Building the Kantorovich potential of five electrons on 12 sites of a face-centred cubic lattice

A finite lattice model has five electrons, at most one per site. With coordinates in units of 1/√2, the sites are A (1,0,0), B (2,1,0), C (3,2,0), D (3,1,1), E (0,2,1), F (2,2,1), G (3,0,2), H (2,1,2), J (1,2,2), K (3,2,2), L (2,3,2), M (2,2,3). The Coulomb pair energy 100/r is rounded to w = 100, 71, 58, 50, 45, 41, 38 at squared distances r² = 1, 2, 3, 4, 5, 6, 7. The mean occupations are ρ = A 0.1, B 0.2, C 0.3, D 0.55, E 0.15, F 0.55, G 0.3, H 0.55, J 0.3, K 0.95, L 0.55, M 0.5. A plan is a mixture of configurations (lists of occupied sites) with these means, and V is the least mean repulsion of any plan. No quantum state with these occupations has less.

The pair energies are
    B   C   D  E   F   G   H   J   K   L   M
A 100  50  58 58  58  50  58  50  41  38  38
B     100 100 58 100  58  71  58  58  50  45
C         100 45 100  50  58  50  71  58  45
D             45 100 100 100  58 100  58  58
E                 71  38  58 100  45  58  50
F                     58 100 100 100 100  71
G                        100  50  71  45  58
H                            100 100  71 100
J                                 71 100 100
K                                    100 100
L                                        100

Given any potential u on the sites, call a configuration's repulsion minus its sum of u its net energy. If c is the lowest of the 792 net energies, averaging gives V ≥ c + Σ u_i ρ_i. Start from the Hartree potential Σ_{j≠i} w_ij ρ_j, rounded: u = A 248, B 338, C 326, D 376, E 268, F 409, G 315, H 400, J 376, K 356, L 354, M 357. The lowest is CFGJM, with c = 682 − 326 − 409 − 315 − 376 − 357 = −1101, so V ≥ −1101 + 1800.85 = 699.85.

If every lowest configuration has at most k electrons in a set S, but ρ(S) > k, raising u on S by δ gains δ(ρ(S) − k), until a fuller configuration ties. Each step scans many sets for an S with a large gain. It lists the configurations that are lowest, then one that ties with them soonest and its present net energy.
1. S = DFHK has ρ = 2.6 but gets 1 from CFGJM. DFGJM has 2 there, at 753 − 376 − 409 − 315 − 376 − 357 = −1080, so δ = 21. Now u = (248, 338, 326, 397, 268, 430, 315, 421, 376, 377, 354, 357), c = −1122, V ≥ 733.45.
2. S = DK has ρ = 1.5 but gets at most 1 from CFGJM, DFGJM. BDJKM has 2 there, at 748 − 338 − 397 − 376 − 377 − 357 = −1097, so δ = 25. Now u = (248, 338, 326, 422, 268, 430, 315, 421, 376, 402, 354, 357), c = −1147, V ≥ 745.95.
3. S = CFGHKLM has ρ = 3.7 but gets at most 3 from BDJKM, DFGJM. CDHLM has 4 there, at 748 − 326 − 422 − 421 − 354 − 357 = −1132, so δ = 15. Now u = (248, 338, 341, 422, 268, 445, 330, 436, 376, 417, 369, 372), c = −1192, V ≥ 756.45.
4. S = KL has ρ = 1.5 but gets at most 1 from CDHLM, DFGJM. DEHKL has 2 there, at 735 − 422 − 268 − 436 − 417 − 369 = −1177, so δ = 15. Now u = (248, 338, 341, 422, 268, 445, 330, 436, 376, 432, 384, 372), c = −1207, V ≥ 763.95.
5. S = AFHKM has ρ = 2.65 but gets 2 from CDHLM, DEHKL. ADFKM has 4 there, at 724 − 248 − 422 − 445 − 432 − 372 = −1195, so δ = 12/2 = 6. Now u = (254, 338, 341, 422, 268, 451, 330, 442, 376, 438, 384, 378), c = −1219, V ≥ 767.85.
6. S = JKLM has ρ = 2.3 but gets 2 from ADFKM, CDHLM, DEHKL, DFHLM. DFJKM has 3 there, at 858 − 422 − 451 − 376 − 438 − 378 = −1207, so δ = 12. Now u = (254, 338, 341, 422, 268, 451, 330, 442, 388, 450, 396, 390), c = −1243, V ≥ 771.45.
7. S = BCFHK has ρ = 2.55 but gets 2 from ADFKM, CDHLM, DEHKL, DFHLM, DFJKM. BDHKL has 3 there, at 808 − 338 − 422 − 442 − 450 − 396 = −1240, so δ = 3. Now u = (254, 341, 344, 422, 268, 454, 330, 445, 388, 453, 396, 390), c = −1249, V ≥ 773.1.
8. S = AGHJKLM has ρ = 3.25 but gets 3 from ADFKM, BDHKL, BFGKM, CDHLM, DEHKL, DFHLM, DFJKM. ACHKL has 4 there, at 645 − 254 − 344 − 445 − 453 − 396 = −1247, so δ = 2. Now u = (256, 341, 344, 422, 268, 454, 332, 447, 390, 455, 398, 392), c = −1255, V ≥ 773.6.
9. S = FHK has ρ = 2.05 but gets at most 2 from ACHKL, ADFKM, BDHKL, BFGKM, BGJKL, CDHLM, CHJKL, DEHKL, DFHLM, DFJKM. CFHKM has 3 there, at 845 − 344 − 454 − 447 − 455 − 392 = −1247, so δ = 8. Now u = (256, 341, 344, 422, 268, 462, 332, 455, 390, 463, 398, 392), c = −1271, V ≥ 774.
10. S = CDGKLM has ρ = 3.15 but gets 3 from ACHKL, ADFKM, BDHKL, BFGKM, CFHKM, CHJKL, DEHKL, DFHKL, DFHLM, DFJKM. CFGKM has 4 there, at 724 − 344 − 462 − 332 − 463 − 392 = −1269, so δ = 2. Now u = (256, 341, 346, 424, 268, 462, 334, 455, 390, 465, 400, 394), c = −1277, V ≥ 774.3.

No set is short now, yet the lowest configurations still can't be mixed into ρ. Maximizing over all potentials at once, a linear program, gives u = (256, 340, 345, 424, 267, 461, 335, 456, 390, 482, 416, 411), c = −1310 and V ≥ 774.4. Its lowest configurations do yield a plan, which attains that bound:
probability | configuration | repulsion | sum of u
0.25 | DFJKM | 100 + 58 + 100 + 58 + 100 + 100 + 71 + 71 + 100 + 100 = 858 | 2168
0.15 | BFGKM | 100 + 58 + 58 + 45 + 58 + 100 + 71 + 71 + 58 + 100 = 719 | 2029
0.15 | DEHKL | 45 + 100 + 100 + 58 + 58 + 45 + 58 + 100 + 71 + 100 = 735 | 2045
0.1 | ACHKL | 50 + 58 + 41 + 38 + 58 + 71 + 58 + 100 + 71 + 100 = 645 | 1955
0.1 | CGHKL | 50 + 58 + 71 + 58 + 100 + 71 + 45 + 100 + 71 + 100 = 724 | 2034
0.05 | BDHKL | 100 + 71 + 58 + 50 + 100 + 100 + 58 + 100 + 71 + 100 = 808 | 2118
0.05 | CFGKM | 100 + 50 + 71 + 45 + 58 + 100 + 71 + 71 + 58 + 100 = 724 | 2034
0.05 | CHJKL | 58 + 50 + 71 + 58 + 100 + 100 + 71 + 71 + 100 + 100 = 779 | 2089
0.05 | DFHKL | 100 + 100 + 100 + 58 + 100 + 100 + 100 + 100 + 71 + 100 = 929 | 2239
0.05 | DFHLM | 100 + 100 + 58 + 58 + 100 + 100 + 71 + 71 + 100 + 100 = 858 | 2168
Hence V = 0.25·858 + 0.15·719 + 0.15·735 + 0.1·645 + 0.1·724 + 0.05·808 + 0.05·724 + 0.05·779 + 0.05·929 + 0.05·858 = 774.4, which is 126.35 below the mean field, Σ_{i<j} w_ij ρ_i ρ_j = 900.75. Relative to that 126.35, the gap was 59% initially, 23% after step 2, 5.2% after step 5, 0.63% after step 8 and 0.079% after step 10.

A state with this density exceeds V by its mean net energy above c. The next configurations are CDHKL (3 above), CHKLM (3 above), DFKLM (3 above), AFHKL (5 above), BFHKL (5 above) and BFHKM (5 above), which ties with five others. So any state with this density, quantum or classical, whose repulsion is at most 774.7 has at least 90% of its probability on the 15 lowest ones.